Testing the textbook uncertainty estimate for a Coulomb potential with a 1/r⁶ core in two dimensions

(a) A particle in two dimensions has H = −∇² + V with V = 1/(2r⁶) − 8/r (ħ²/2m = 1). E₀ is its lowest energy with angular momentum ℓ = 2. The kinetic energy here is at least 9/⟨r²⟩. Let C be the minimum over s > 0 of F = 9/s² + V(s). Prove or refute the claim E₀ ≥ C.
(b) As in (a), with V = 1/r⁶ − 8/r.
(c) As in (a), with V = 4/r⁶ − 8/r.

Bounds, including those on C, are rounded outwards (lower ones down, upper ones up). Gaps and percentages come from the rounded numbers as printed.

(a) Writing ψ = r²e^(2iθ)f(r) makes f a radial function in 6 dimensions, with ∇²f = f″ + 5f′/r and weight r⁵.

Jensen's inequality would settle it if V were convex in r², but −8/r is concave in it. Here F = −8/s + 9/s² + 1/(2s⁶), and
  s⁶(F + 16/9) = 16s⁶/9 − 8s⁵ + 9s⁴ + 1/2 = (16/9)s⁴(s − 9/4)² + 1/2 ≥ 0
while F(5/2) = −16/5 + 36/25 + 32/15625 < −1.757. So C is at most that, and at least −16/9 > −1.778.

Take f = φ = r^(3/2) e^(−2r), so that f′/φ = 3/(2r) − 2. Averaging over the normalized φ², ⟨rⁿ⁺¹⟩/⟨rⁿ⟩ = (n + 9)/4, so ⟨1/r⁶⟩ = 64/315, ⟨1/r²⟩ = 2/7 and ⟨1/r⟩ = 1/2. Then
  kinetic = ⟨4 − 6/r + 9/(4r²)⟩ = 4 − 3 + 9/14 = 23/14
  potential = ⟨−8/r + 1/(2r⁶)⟩ = −4 + 32/315 = −1228/315
and E₀ ≤ 23/14 − 1228/315 = −203/90 < −2.255. That is less than C, so the claim is false.

A valid lower bound. For real W(r), integrating ‖f′ + Wf‖² by parts gives H = A†A + U, with A = d/dr + W and U = V + div W − W², where div W = W′ + 5W/r (it is enough to treat f that vanish near r = 0). As A†A ≥ 0, E₀ ≥ inf U, and a number lies under U if the difference can be written with no negative term. With W = a, U = −a² + (5a − 8)/r + 1/(2r⁶), and inf U is largest near a = 1.55. For W = 3/2,
  div W = 15/(2r) and W² = 9/4
  U = −9/4 − 1/(2r) + 1/(2r⁶)
  r⁶(U + 41/16) = 5r⁶/16 − r⁵/2 + 1/2 = (r − 4/3)²(5r⁴/16 + r³/3 + r²/3 + 8r/27 + 16/81) + 217/1458 ≥ 0
so E₀ ≥ −41/16 > −2.563.

So −2.563 ≤ E₀ ≤ −2.255, a gap of 13% of the binding energy. Numerically (uncertified) E₀ ≈ −2.2979. On the same scale the lower bound misses it by 12%, and the upper by 1.9%. C ≈ −1.7740 lies above the numerical E₀ by 23% of that scale.

(b) Jensen's inequality would settle it if V were convex in r², but −8/r is concave in it. Here F = −8/s + 9/s² + 1/s⁶, and
  s⁶(F + 16/9) = 16s⁶/9 − 8s⁵ + 9s⁴ + 1 = (16/9)s⁴(s − 9/4)² + 1 ≥ 0
while F(5/2) = −16/5 + 36/25 + 64/15625 < −1.755. So C is at most that, and at least −16/9 > −1.778.

Take f = φ = r² e^(−2r), so that f′/φ = 2/r − 2. Averaging over the normalized φ², ⟨rⁿ⁺¹⟩/⟨rⁿ⟩ = (n + 10)/4, so ⟨1/r⁶⟩ = 64/945, ⟨1/r²⟩ = 2/9 and ⟨1/r⟩ = 4/9. Then
  kinetic = ⟨4 − 8/r + 4/r²⟩ = 4 − 32/9 + 8/9 = 4/3
  potential = ⟨−8/r + 1/r⁶⟩ = −32/9 + 64/945 = −3296/945
and E₀ ≤ 4/3 − 3296/945 = −2036/945 < −2.154. That is less than C, so the claim is false.

A valid lower bound. With W = b + a/r³, U = −b² + (5b − 8)/r − 2ab/r³ + 2a/r⁴ + (1 − a²)/r⁶, and inf U is largest near a = −0.910 and b = 1.39. For W = 7/5 − 9/(10r³),
  div W = 7/r − 9/(5r⁴) and W² = 49/25 − 63/(25r³) + 81/(100r⁶)
  U = −49/25 − 1/r + 63/(25r³) − 9/(5r⁴) + 19/(100r⁶)
  r⁶(U + 113/50) = 3r⁶/10 − r⁵ + 63r³/25 − 9r²/5 + 19/100 = (r − 1/2)²[r(r − 2)²(3r/10 + 1/2) + (1/40)(r − 8/5)² + 11/1625] + (2527/10400)(r − 16/19)² ≥ 0
so E₀ ≥ −113/50 = −2.26.

So −2.260 ≤ E₀ ≤ −2.154, a gap of 4.8% of the binding energy. Numerically (uncertified) E₀ ≈ −2.2179. On the same scale the lower bound misses it by 1.9%, and the upper by 2.9%. C ≈ −1.7704 lies above the numerical E₀ by 20% of that scale.

(c) Jensen's inequality would settle it if V were convex in r², but −8/r is concave in it. Here F = −8/s + 9/s² + 4/s⁶, and
  s⁶(F + 86/49) = 86s⁶/49 − 8s⁵ + 9s⁴ + 4 = (s − 7/3)²(86s⁴/49 + 4s³/21 + s²/3 + 14s/27 + 49/81) + 515/729 ≥ 0
while F(5/2) = −16/5 + 36/25 + 256/15625 < −1.743. So C is at most that, and at least −86/49 > −1.756.

Take f = φ = r^(5/2) e^(−2r), so that f′/φ = 5/(2r) − 2. Averaging over the normalized φ², ⟨rⁿ⁺¹⟩/⟨rⁿ⟩ = (n + 11)/4, so ⟨1/r⁶⟩ = 128/4725, ⟨1/r²⟩ = 8/45 and ⟨1/r⟩ = 2/5. Then
  kinetic = ⟨4 − 10/r + 25/(4r²)⟩ = 4 − 4 + 10/9 = 10/9
  potential = ⟨−8/r + 4/r⁶⟩ = −16/5 + 512/4725 = −14608/4725
and E₀ ≤ 10/9 − 14608/4725 = −9358/4725 < −1.980. That is less than C, so the claim is false.

A valid lower bound. With W = b + a/r³, U = −b² + (5b − 8)/r − 2ab/r³ + 2a/r⁴ + (4 − a²)/r⁶, and inf U is largest near a = −1.89 and b = 1.28. For W = 13/10 − 37/(20r³),
  div W = 13/(2r) − 37/(10r⁴) and W² = 169/100 − 481/(100r³) + 1369/(400r⁶)
  U = −169/100 − 3/(2r) + 481/(100r³) − 37/(10r⁴) + 231/(400r⁶)
  r⁶(U + 52/25) = 39r⁶/100 − 3r⁵/2 + 481r³/100 − 37r²/10 + 231/400 = (r − 7/3)²[(r − 2/3)²(39r²/100 + 21r/25 + 2673/11200) + 2621r²/33600 + 421r/11760] + 3251r³/88200 + 27r²/560 ≥ 0
so E₀ ≥ −52/25 = −2.08.

So −2.080 ≤ E₀ ≤ −1.980, a gap of 4.9% of the binding energy. Numerically (uncertified) E₀ ≈ −2.0237. On the same scale the lower bound misses it by 2.8%, and the upper by 2.2%. C ≈ −1.7508 lies above the numerical E₀ by 13% of that scale.